A ring of 23 squares around 1/10 of a flux quantum

· · A B C · · ·
· · D E F · · ·
G H I J K · · ·
L M ○ N O P Q R
S T U V W · · ·

A flux f = 1/10 threads the hole ○, and the lettered unit squares are field-free, with Neumann walls. Bound the lowest eigenvalue λ₁ of the continuum magnetic Laplacian.

Bounds, including those on the difference between two levels, are rounded outwards (lower ones down, upper ones up). Gaps and that difference come from the printed bounds.

For an upper bound, let ψ have constant modulus, and let its phase change only across the strips from the hole to the outside: U of length 1; LM of length 2; ADI of length 3; NOPQR of length 5. They add like resistors, to Σ1/length = 61/30, so λ₁ ≤ (π/5)²/(23×61/30) ≤ 0.00845.

From below, split ψ into its means on the squares and a remainder, which costs at least π². That gives 1/λ₁ ≤ 1/a + 1/π², where a is the lowest level of the squares' graph Laplacian, with the phase π/5 on TU. Less 0.00271, that matrix has these Gaussian pivots:

square | neighbours | diagonal | pivot
A | B D | 1.99729 | 1.997
B | A C E | 2.99729 | 2.497
C | B F | 1.99729 | 1.597
D | A E I | 2.99729 | 2.371
E | B D F J | 3.99729 | 2.836
F | C E K | 2.99729 | 1.753
G | H L | 1.99729 | 1.997
H | G I M | 2.99729 | 2.497
I | D H J | 2.99729 | 2.026
J | E I K N | 3.99729 | 2.732
K | F J O | 2.99729 | 1.724
L | G M S | 2.99729 | 2.367
M | H L T | 2.99729 | 1.810
N | J O V | 2.99729 | 2.466
O | K N P W | 3.99729 | 2.720
P | O Q | 1.99729 | 1.630
Q | P R | 1.99729 | 1.384
R | Q | 0.99729 | 0.275
S | L T | 1.99729 | 1.410
T | M S U | 2.99729 | 1.229
U | T V | 1.99729 | 1.183
V | N U W | 2.99729 | 1.410
W | O V | 1.99729 | 4.8×10⁻⁶

All 23 are positive, so a > 0.00271 and λ₁ ≥ 0.00270. On Crouzeix–Raviart triangles of diameter h:

h | edges | Liu's bound | linear Ritz | gap/Ritz | time
1 | 153 | 0.00296 | 0.00385 | 23% | 20 ms
1/2 | 582 | 0.00319 | 0.00355 | 10% | 50 ms
1/4 | 2268 | 0.00329 | 0.00344 | 4.4% | 90 ms
1/8 | 8952 | 0.003335 | 0.003393 | 1.7% | 0.4 s

Given Liu's bound on a higher level, Lehmann–Goerisch with quartic elements encloses two.

f | graph bound | given | λ₁ | λ₂ | strips' bound
1/12 | 0.00187 | λ₃ ≥ 0.254 | 0.002342 to 0.002343 | 0.1720 to 0.1721 | 5π²/8418 ≤ 0.00587
1/10 | 0.00270 | λ₃ ≥ 0.253 | 0.003363 to 0.003364 | 0.1712 to 0.1713 | 6π²/7015 ≤ 0.00845
1/6 | 0.00739 | λ₃ ≥ 0.248 | 0.009176 to 0.009177 | 0.1663 to 0.1664 | 10π²/4209 ≤ 0.0235
1/4 | 0.0159 | λ₃ ≥ 0.242 | 0.01984 to 0.01985 | 0.1564 to 0.1565 | 15π²/2806 ≤ 0.0528
1/3 | 0.0266 | λ₃ ≥ 0.236 | 0.03294 to 0.03296 | 0.1433 to 0.1434 | 40π²/4209 ≤ 0.0938
5/12 | 0.0368 | λ₃ ≥ 0.233 | 0.04544 to 0.04545 | 0.1303 to 0.1304 | 125π²/8418 ≤ 0.147
1/2 | 0.0416 | λ₃ ≥ 0.232 | 0.05120 to 0.05122 | 0.1243 to 0.1244 | 30π²/1403 ≤ 0.212

At f = 1/2 they avoid crossing by 0.0730 to 0.0732, and the lower quartic state has these probabilities, in percent and uncertified:

   ·    ·  6.1  6.4  6.7    ·    ·    ·
   ·    ·  5.2  5.9  6.4    ·    ·    ·
 1.1  1.8  3.7  5.1  5.9    ·    ·    ·
 0.6  0.6    ○  4.2  5.4  7.3  9.1 10.1
 0.3  0.1  0.7  2.8  4.5    ·    ·    ·